Bounding an observable with 2-RDM conditions: 7 electrons in 6 orbitals of Cr(NH)(CO)₄⁻ with its C10–O11 bond stretched to 1.80 Å

Cr(NH)(CO)₄⁻, trigonal bipyramidal at the metal, with its C10–O11 bond stretched from 1.15 to 1.80 Å. We keep 7 electrons in 6 localized ROHF/6-31G orbitals of the doublet, and freeze the other 82. Filled in the mean field: 1 = σ(C10–O11), 2 = s(O11), 3 = p(O11). Half filled: 4 = d(Cr). Empty: 5 = p(C10), 6 = σ*(C10–O11).

H = Σ h_pq E_pq + ½ Σ (pq|rs)(E_pq E_rs − δ_qr E_ps), where E_pq = a_p†a_q + b_p†b_q, and a and b annihilate up and down electrons. Our bounds are for this finite model, defined by these rounded integrals, with h_pq = h_qp, (pq|rs) = (qp|rs) = (rs|pq) and all others zero. Repulsion integrals under 8 were replaced by their mean field. All energies are in millihartree.
h11 = −2870, h22 = −3984, h33 = −3261, h44 = −1316, h55 = −1992, h66 = −2896, h12 = −287, h13 = 6, h14 = 96, h16 = 609, h24 = −3, h25 = −31, h26 = 101, h34 = −1, h35 = 287, h46 = −154, h56 = −24
(11|11) = 539, (11|22) = 457, (11|33) = 452, (11|44) = 224, (11|55) = 447, (11|66) = 543, (22|22) = 799, (22|33) = 712, (22|44) = 142, (22|55) = 289, (22|66) = 613, (33|33) = 703, (33|44) = 150, (33|55) = 310, (33|66) = 572, (44|44) = 693, (44|55) = 270, (44|66) = 193, (55|55) = 566, (55|66) = 416, (66|66) = 633
(12|12) = 45, (13|13) = 22, (15|15) = 23, (16|16) = 178, (23|23) = 138, (25|25) = 11, (26|26) = 96, (35|35) = 43, (36|36) = 27, (56|56) = 22
(11|12) = 40, (11|14) = −19, (11|16) = 11, (11|26) = −61, (11|46) = 15, (22|14) = −32, (22|16) = −207, (22|24) = 12, (22|25) = 13, (22|26) = 33, (22|35) = −119, (22|46) = 39, (33|12) = 28, (33|14) = −28, (33|16) = −166, (33|25) = 9, (33|26) = −14, (33|35) = −109, (33|46) = 33, (44|14) = 43, (44|16) = 46, (44|24) = −9, (44|26) = −14, (44|35) = 24, (44|45) = −37, (44|46) = −30, (55|12) = 9, (55|16) = 112, (55|26) = −42, (55|35) = 54, (66|12) = 34, (66|14) = −27, (66|16) = −87, (66|26) = −45, (66|35) = −50, (66|46) = 28
(12|16) = −16, (12|26) = −63, (13|23) = 21, (13|36) = −18, (13|56) = 13, (14|16) = 11, (15|56) = 19, (16|35) = 72, (16|46) = −19, (23|25) = −37, (23|36) = −14, (24|26) = 10, (26|35) = −9, (35|46) = −9

We want two-sided bounds on A = n3, the number of electrons in p(O11), in the lowest doublet. Which conditions matter for it? The variational 2-RDM (two-electron reduced density matrix) lower bound, or bootstrap, is a semidefinite program. Its unknowns are the one- and two-body moments (expectation values), and it minimizes ⟨H⟩ under conditions that the true state meets. The moments that it finds, the minimizer, need not be those of any state. They can be taken real, and averaged over spin rotations. For an open shell, averaging over rotations makes the program smaller but the bound weaker. We start with the sum rules ⟨N⟩ = 7, ⟨E_pq N⟩ = 7⟨E_pq⟩ and ⟨S²⟩ = ¾, and with ⟨O†O⟩ ≥ 0 for every O that removes two electrons (the P condition), adds two (Q) or moves one (G). To bound A, we minimize ⟨A⟩ or ⟨−A⟩ instead, with the ceiling ⟨H⟩ ≤ −12491.30, which is just above the energy of the trial state. At each step we try further conditions, going on to larger ones, up to a limit, if none gains much. We shortlist them by their results, and from that list keep the cheapest that narrows the range at least three quarters as much as the best. Tables also give the gain in the energy bound.

For orbital 1, say, α1 = a1†a1, β1 = b1†b1, α1′ = 1 − α1, n1 = E11, m1 = 2 − n1, S1 is its spin, and s1 projects on single occupation. A configuration lists the number of electrons in each orbital. We compare with a trial state, here the lowest doublet eigenvector, at −12491.302. Its main configurations, with their weights rounded down, are 222100 69.0%, 221110 15.2%, 121111 9.7%, 122101 1.7%, 022102 1.5%, 220120 0.76%. Numbers are computed in floating point unless they are called proved. Proved bounds are rounded outwards. Unproved energies and gains can be off by 1 in their last digit, as we round them so that they add up. Working uses the printed numbers, an expectation value given without working uses the unrounded moments, and a 0 may be a small number rounded.

The trial state has ⟨A⟩ = 1.7175. Adding λA to H, made Hermitian, would change its energy by λ⟨A⟩ − ½χλ² to second order, with χ = 2.7 per hartree. So actual states with a small extra energy g can shift ⟨A⟩ by about √(2χg). P, Q and G bound the energy by −12503.889, which is g = 12.589 below the ceiling, and that suggests a range of ±0.2607. Diagonalizing H + λA for all λ shows that actual doublet states within that g shift it by −0.2895 and +0.2105 at most.

Step 1. The range is 1.3858 to 1.8946, a width of 0.5088. We always look at the end that is further from the trial state's value. Here that is the lower end, the minimizer of ⟨A⟩. We show a few of the moments, rounded, in units of 10⁻³. We mostly pick ones that differ a lot from the trial state's, or that A or a test below depends on.
moment | meaning | trial state | minimizer
m3 | holes in p(O11) | 283 | 614
n3 | electrons in p(O11) | 1717 | 1386
n5 | electrons in p(C10) | 278 | 588
m1n6 | holes in σ(C10–O11) times electrons in σ*(C10–O11) | 187 | 284
S1·S6 | spin correlation of σ(C10–O11) and σ*(C10–O11) | −84 | −144
S3·S5 | spin correlation of p(O11) and p(C10) | −189 | −354
E61 | an electron from σ(C10–O11) to σ*(C10–O11) | −304 | −445
Against the trial state, the minimizer changes the terms of H that move no electrons by +148.76. Among the others, it saves most on moving an electron from σ(C10–O11) to σ*(C10–O11) (−98.84).

In the first two steps we search separately for broken equations ⟨[H, E_pq]⟩ = 0, and may reserve a numbered test for one of them, even if other kinds of test promise more. To find the other numbered tests, we scan thousands of simple inequalities at the minimizer, and pick a few that it breaks, favouring short ones with a large estimated gain.

(1) An eigenstate's energy doesn't change to first order when p(C10) is rotated into p(O11), so ⟨[H, E35]⟩ = 0. We write out the commutator's largest terms, with the moments as plain numbers, and add the others last.
⟨[H, E35]⟩ = ⟨−352 E53 − 278 E61E53 − 275 E61 + 326 S3·S5 − 108 m3 + 81.5 m3n5 + 144 E61m3 + …⟩ = −352(0.4584) − 278(−0.5377) − 275(−0.4453) + 326(−0.3535) − 108(0.6142) + 81.5(0.6305) + 144(−0.3554) + 31.19 ≈ −39.6, which is impossible.

(2) Let T = S1 + S6, the spin of σ(C10–O11) and σ*(C10–O11), and R = S − T. They must couple to spin ½, so T·S = ½(S² + T² − R²) is 0 if T² = 0, and otherwise has these ranges: T² = ¾, −¼ to ¾; T² = 2, −½ to 1. So T² + 3 T·S ≥ 0.
⟨T²⟩ = ⟨¾ s1 + ¾ s6 + 2 S1·S6⟩ = ¾(201) + ¾(226) + 2(−144) ≈ 32
⟨T·R⟩ = ⟨S1·S2 + S1·S3 + S1·S4 + S1·S5 + S2·S6 + S3·S6 + S4·S6 + S5·S6⟩ = −1 + (−44) + (−49) + 35 + (−6) + 29 + (−29) + (−39) = −104
With T·S = T² + T·R, ⟨T² + 3 T·S⟩ = ⟨4 T² + 3 T·R⟩ = 4(32) + 3(−104) = −184, which is impossible. The trial state gives 21.5.

(3) X = α4 + α6 − α1′ takes integer values, so X(X − 1) ≥ 0.
⟨½X(X − 1)⟩ = ⟨α1′ − α1′α4 − α1′α6 + α4α6⟩ = 121 − 77 − 119 + 57 = −18, which is impossible. The trial state gives 4.3.

Erdahl's T1 condition is ⟨O†O + OO†⟩ ≥ 0 for any sum O of products of three annihilators. The three-body terms cancel. T2 is like T1, but for products of a creator followed by two annihilators. Braces limit O to some orbitals. Three sets in braces give the orbitals for each of O's three factors. Doublet or quartet limits O to that spin. We can ask that a few orbitals have a positive reduced density matrix, with only the electron numbers and spins that the other orbitals can complete. Its higher moments are new unknowns, shared with any other condition on those orbitals. The Brillouin conditions are ⟨[H, E_pq]⟩ = 0, which holds in any eigenstate.
A condition's cost is its number of Lagrange multipliers: one for an equation or inequality, and r(r + 1)/2 for each spin block with r rows, which makes 2034 for P, Q and G.
To search for good orbitals for a type of condition, we estimate the gains of many choices for the end that we look at, solve with up to three of the most promising, and list the best for that end. Other candidates may just take the orbitals of a numbered test. In all we solve with 22 conditions, and list 10. From a long list like this one we also drop some at random, but never the best of all for that end.
condition | cost | energy gain | least ⟨A⟩ | greatest ⟨A⟩ | width
(2) alone | 1 | 0.405 | 1.3914 | 1.8942 | 0.5028
(1) alone | 1 | 0.000 | 1.3973 | 1.8831 | 0.4858
(3) alone | 1 | 0.339 | 1.3907 | 1.8944 | 0.5037
Brillouin conditions | 15 | 0.000 | 1.4060 | 1.8708 | 0.4648
T2 on {1,4,6}†{3,5}{3,5} | 84 | 1.048 | 1.4007 | 1.8934 | 0.4927
density matrix of {1,4,6} | 104 | 0.605 | 1.3948 | 1.8927 | 0.4979
density matrices of {1,4,6}, {1,5,6}, {3,4,5} and {3,5,6} | 416 | 2.224 | 1.4159 | 1.8810 | 0.4651
T2 on {1,4,5,6}†{3,5}{3,5,6} | 606 | 1.676 | 1.4117 | 1.8884 | 0.4767
T1 on {1,3,4,5,6} | 875 | 3.945 | 1.4518 | 1.8771 | 0.4253
quartet T2 on {1,3,4,5,6} | 1275 | 2.939 | 1.4323 | 1.8820 | 0.4497
The Brillouin conditions close 0% of the energy gap, and 9% of the range. We keep T1 on {1,3,4,5,6}.

Step 2. We look at the lower end, the minimizer of ⟨A⟩. The unit is now 10⁻⁴.
moment | meaning | trial state | minimizer
m3 | holes in p(O11) | 2825 | 5482
n3 | electrons in p(O11) | 17175 | 14518
n5 | electrons in p(C10) | 2784 | 5311
m1n6 | holes in σ(C10–O11) times electrons in σ*(C10–O11) | 1874 | 2647
E61 | an electron from σ(C10–O11) to σ*(C10–O11) | −3038 | −4325

(4) This tests the amplitude for moving an electron from σ(C10–O11) to s(O11) with the T1 operators u = a1a4a6, v = a2a4a6 and w = a3a4a5, writing (u,v) for ⟨u†v + vu†⟩.
(u,u) = ⟨α1α4α6 + α1′α4′α6′⟩ = ⟨α1′ − α1′α4 − α1′α6 + α4α6⟩ = 1137 − 623 − 1116 + 618 = 16
(v,v) = ⟨α2α4α6 + α2′α4′α6′⟩ = ⟨α2′ − α2′α4 − α2′α6 + α4α6⟩ = 63 − 35 − 61 + 618 = 585
(w,w) = ⟨α3α4α5 + α3′α4′α5′⟩ = ⟨α3′ − α3′α4 − α3′α5 + α4α5⟩ = 2741 − 1150 − 2520 + 1055 = 126
(u,v) = ⟨−a2†a1 + a2†a1α4 + a2†a1α6⟩ = −232 + 134 + 227 = 129
(u,w) = ⟨a1†a6†a5a3⟩ = −33
(v,w) = ⟨a2†a6†a5a3⟩ = 9
For O = 5u − v + w, (O,O) = 25(16) + 585 + 126 − 10(129) + 10(−33) − 2(9) = −527, which is impossible. The trial state gives 571.

T2′ extends T2 by letting each of its two squares add its own single annihilators, on any of the same orbitals, to O. The stability condition is ⟨[O†, [H, O]]⟩ ≥ 0 for every combination O of the E_pq, which keeps N and S and so can't lower the energy.
We solve with 24 conditions, and list 10.
condition | cost | energy gain | least ⟨A⟩ | greatest ⟨A⟩ | width
(4) alone | 1 | 0.004 | 1.4527 | 1.8771 | 0.4244
Brillouin conditions | 15 | 0.014 | 1.4728 | 1.8543 | 0.3815
T1 on {1,2,3} | 37 | 0.000 | 1.4518 | 1.8771 | 0.4253
density matrix of {1,2,6} | 104 | 0.233 | 1.4552 | 1.8755 | 0.4203
T2 on {1,2,6}†{1,6}{2,6} | 276 | 0.102 | 1.4535 | 1.8764 | 0.4229
T2′ on {1,3}†{3,6}{4,5,6} | 583 | 0.467 | 1.4629 | 1.8765 | 0.4136
stability condition | 666 | 0.000 | 1.4518 | 1.8771 | 0.4253
density matrix of {1,3,5,6} | 846 | 3.408 | 1.5257 | 1.8503 | 0.3246
T1 on {1,2,3,5,6} | 875 | 0.245 | 1.4576 | 1.8749 | 0.4173
T1 on {5,6}{1,2,3,5}{1,4,5,6} | 885 | 0.203 | 1.4587 | 1.8764 | 0.4177
We keep the density matrix of {1,3,5,6}.

Step 3. We look at the lower end, the minimizer of ⟨A⟩.
moment | meaning | trial state | minimizer
m3 | holes in p(O11) | 2825 | 4743
n3 | electrons in p(O11) | 17175 | 15257
S3·S5 | spin correlation of p(O11) and p(C10) | −1890 | −3002
E53 | an electron from p(O11) to p(C10) | 4561 | 4998
E61 | an electron from σ(C10–O11) to σ*(C10–O11) | −3038 | −4029

We solve with 24 conditions, and list 10.
condition | cost | energy gain | least ⟨A⟩ | greatest ⟨A⟩ | width
Brillouin conditions | 15 | 0.408 | 1.5508 | 1.8262 | 0.2754
quartet T2 on {2,6}†{1,5,6}{2,5,6} | 78 | 0.039 | 1.5264 | 1.8498 | 0.3234
T2 on {1,2,6} | 423 | 0.058 | 1.5270 | 1.8497 | 0.3227
T1 on {1,4,5}{1,4,6}{1,2,4,5} | 551 | 0.092 | 1.5285 | 1.8497 | 0.3212
T1 on {1,2,4,5,6} | 875 | 0.161 | 1.5297 | 1.8490 | 0.3193
T2′ on {1,2,3,4,5,6}†{2}{1,3,6} | 1347 | 0.044 | 1.5273 | 1.8502 | 0.3229
all of T1 | 2695 | 0.866 | 1.5464 | 1.8429 | 0.2965
T2′ on {1,2,4,6} | 2928 | 0.168 | 1.5292 | 1.8480 | 0.3188
quartet T2 | 4095 | 0.779 | 1.5440 | 1.8426 | 0.2986
T2 on {1,3,4,5,6}†{3,4,5,6}{1,3,4,5,6} | 8535 | 0.486 | 1.5405 | 1.8461 | 0.3056
We keep the Brillouin conditions.

Step 4. We look at the lower end, the minimizer of ⟨A⟩.
moment | meaning | trial state | minimizer
m3 | holes in p(O11) | 2825 | 4492
n3 | electrons in p(O11) | 17175 | 15508
n5 | electrons in p(C10) | 2784 | 4407
E21 | an electron from σ(C10–O11) to s(O11) | 297 | 387
E61 | an electron from σ(C10–O11) to σ*(C10–O11) | −3038 | −3804

(5) This tests the amplitude for moving an electron from σ(C10–O11) to s(O11) with the T2 operators u = b2†a1a2, v = b1†a1a2 and w = b2†a1a6.
(u,u) = ⟨α1α2β2′ + α1′α2′β2⟩ = ⟨β2′ + α1′α2′ − α1′β2′ − α2′β2′⟩ = 62 + 4 − 13 − 20 = 33
(v,v) = ⟨α1β1′α2 + α1′β1α2′⟩ = ⟨β1′ − α1′β1′ + α1′α2′ − β1′α2′⟩ = 963 − 163 + 4 − 13 = 791
(w,w) = ⟨α1β2′α6 + α1′β2α6′⟩ = ⟨α1′ − α1′β2′ − α1′α6 + β2′α6⟩ = 963 − 13 − 924 + 23 = 49
(u,v) = ⟨−b2†b1 + b2†b1α1′ + b2†b1α2′⟩ = −194 + 22 + 6 = −166
(u,w) = ⟨−a6†a2α1′ + a6†a2β2′⟩ = −(−7) + (−7) = 0
(v,w) = ⟨−a6†b1†b2a2⟩ = 37
For O = 14u + 3v − 2w, (O,O) = 196(33) + 9(791) + 4(49) + 84(−166) − 56(0) − 12(37) = −605, which is impossible. The trial state gives 307.

We solve with 20 conditions, and list 10.
condition | cost | energy gain | least ⟨A⟩ | greatest ⟨A⟩ | width
(5) with any coefficients | 6 | 0.007 | 1.5512 | 1.8262 | 0.2750
T2 on {1,2}†{1}{2,6} | 46 | 0.007 | 1.5512 | 1.8262 | 0.2750
quartet T1 | 210 | 0.085 | 1.5535 | 1.8255 | 0.2720
T1 on {2,4,5,6} | 220 | 0.008 | 1.5509 | 1.8261 | 0.2752
T2′ on {2,6}†{1,2}{1,4,6} | 520 | 0.042 | 1.5516 | 1.8257 | 0.2741
density matrices of {1,2,3,6} and {1,2,4,6} | 1692 | 1.138 | 1.5750 | 1.8144 | 0.2394
all of T1 | 2695 | 0.860 | 1.5700 | 1.8194 | 0.2494
quartet T2 | 4095 | 0.723 | 1.5669 | 1.8195 | 0.2526
T2′ on {1,2,4,5,6}†{1,3,5}{1,3,5,6} | 4293 | 0.692 | 1.5622 | 1.8188 | 0.2566
T2 on {1,4,5,6}†{1,3,4,5}{3,4,5,6} | 5098 | 0.174 | 1.5546 | 1.8241 | 0.2695
We keep the density matrices of {1,2,3,6} and {1,2,4,6}.

Step 5. We look at the lower end, the minimizer of ⟨A⟩.
moment | meaning | trial state | minimizer
m3 | holes in p(O11) | 2825 | 4250
n3 | electrons in p(O11) | 17175 | 15750
n5 | electrons in p(C10) | 2784 | 4180
E53 | an electron from p(O11) to p(C10) | 4561 | 4677
E61 | an electron from σ(C10–O11) to σ*(C10–O11) | −3038 | −3721

A triangle inequality says that the probabilities of an occupation pattern on three spin orbitals and of its opposite have a nonnegative sum.
We solve with 18 conditions, and list 10.
condition | cost | energy gain | least ⟨A⟩ | greatest ⟨A⟩ | width
density matrix of {1,4,5} | 104 | 0.000 | 1.5751 | 1.8144 | 0.2393
density matrices of {1,2,5}, {1,3,4}, {1,4,5} and {2,3,4} | 416 | 0.000 | 1.5751 | 1.8144 | 0.2393
all triangle inequalities | 440 | 0.000 | 1.5750 | 1.8144 | 0.2394
stability condition | 666 | 0.000 | 1.5750 | 1.8144 | 0.2394
quartet T2 on {1,2,4,6}†{1,3,5,6}{2,3,5,6} | 820 | 0.052 | 1.5762 | 1.8136 | 0.2374
density matrix of {1,4,5,6} | 846 | 1.177 | 1.5999 | 1.8006 | 0.2007
T1 on {1,5,6}{1,3,5,6}{2,4,5,6} | 1217 | 0.117 | 1.5793 | 1.8141 | 0.2348
all of T1 | 2695 | 0.406 | 1.5854 | 1.8110 | 0.2256
quartet T2 | 4095 | 0.325 | 1.5820 | 1.8105 | 0.2285
T2 on {1,3,4,5}†{1,3,4,5,6}{1,3,4,5,6} | 5870 | 0.246 | 1.5805 | 1.8124 | 0.2319
We keep the density matrix of {1,4,5,6}.

Step 6. We look at the lower end, the minimizer of ⟨A⟩.
moment | meaning | trial state | minimizer
m3 | holes in p(O11) | 2825 | 4001
n3 | electrons in p(O11) | 17175 | 15999
n5 | electrons in p(C10) | 2784 | 3925
E53 | an electron from p(O11) to p(C10) | 4561 | 4710
E61 | an electron from σ(C10–O11) to σ*(C10–O11) | −3038 | −3618

We solve with 18 conditions, and list 10.
condition | cost | energy gain | least ⟨A⟩ | greatest ⟨A⟩ | width
quartet T1 | 210 | 0.013 | 1.6005 | 1.8005 | 0.2000
T2′ on {1,2,3} | 606 | 0.000 | 1.5999 | 1.8006 | 0.2007
stability condition | 666 | 0.000 | 1.5999 | 1.8006 | 0.2007
density matrix of {3,4,5,6} | 846 | 0.783 | 1.6232 | 1.7898 | 0.1666
T1 on {1,2,3,5,6} | 875 | 0.003 | 1.6000 | 1.8006 | 0.2006
T2 on {3,4,5,6}†{1,5}{1,3,5,6} | 1386 | 0.010 | 1.6005 | 1.8006 | 0.2001
all of T1 | 2695 | 0.247 | 1.6082 | 1.7975 | 0.1893
T2 on {1,2,3,4,5,6}†{1,3,5}{1,3,6} | 4236 | 0.153 | 1.6041 | 1.7985 | 0.1944
T2 on {1,2,3,4,5,6}†{1,2,5}{1,2,3,5,6} | 9486 | 0.349 | 1.6102 | 1.7974 | 0.1872
T2′ on {1,3,4,5,6} | 10455 | 0.651 | 1.6218 | 1.7933 | 0.1715
We keep the density matrix of {3,4,5,6}.

For comparison, we add whole conditions to P, Q and G in place of ours.
condition | cost | energy gap | width | width with the Brillouin conditions too
all of T1 | 2695 | 7.712 | 0.3975 | 0.3554
all of T2′ | 30201 | 3.306 | 0.2500 | 0.2190

For the member of the multiplet with Sz = S, which S₊ annihilates, instead of the average over rotations, P, Q and G alone would cost 5772 and leave an energy gap of 9.829.

For the conditions that we kept, the Lagrange multipliers write A and −A as constants plus terms with nonnegative expectation values (sum-of-squares certificates, too long to print). Rounding them and the trial state, checking in exact arithmetic and rounding the result outwards proves 1.6231 ≤ ⟨A⟩ ≤ 1.7898.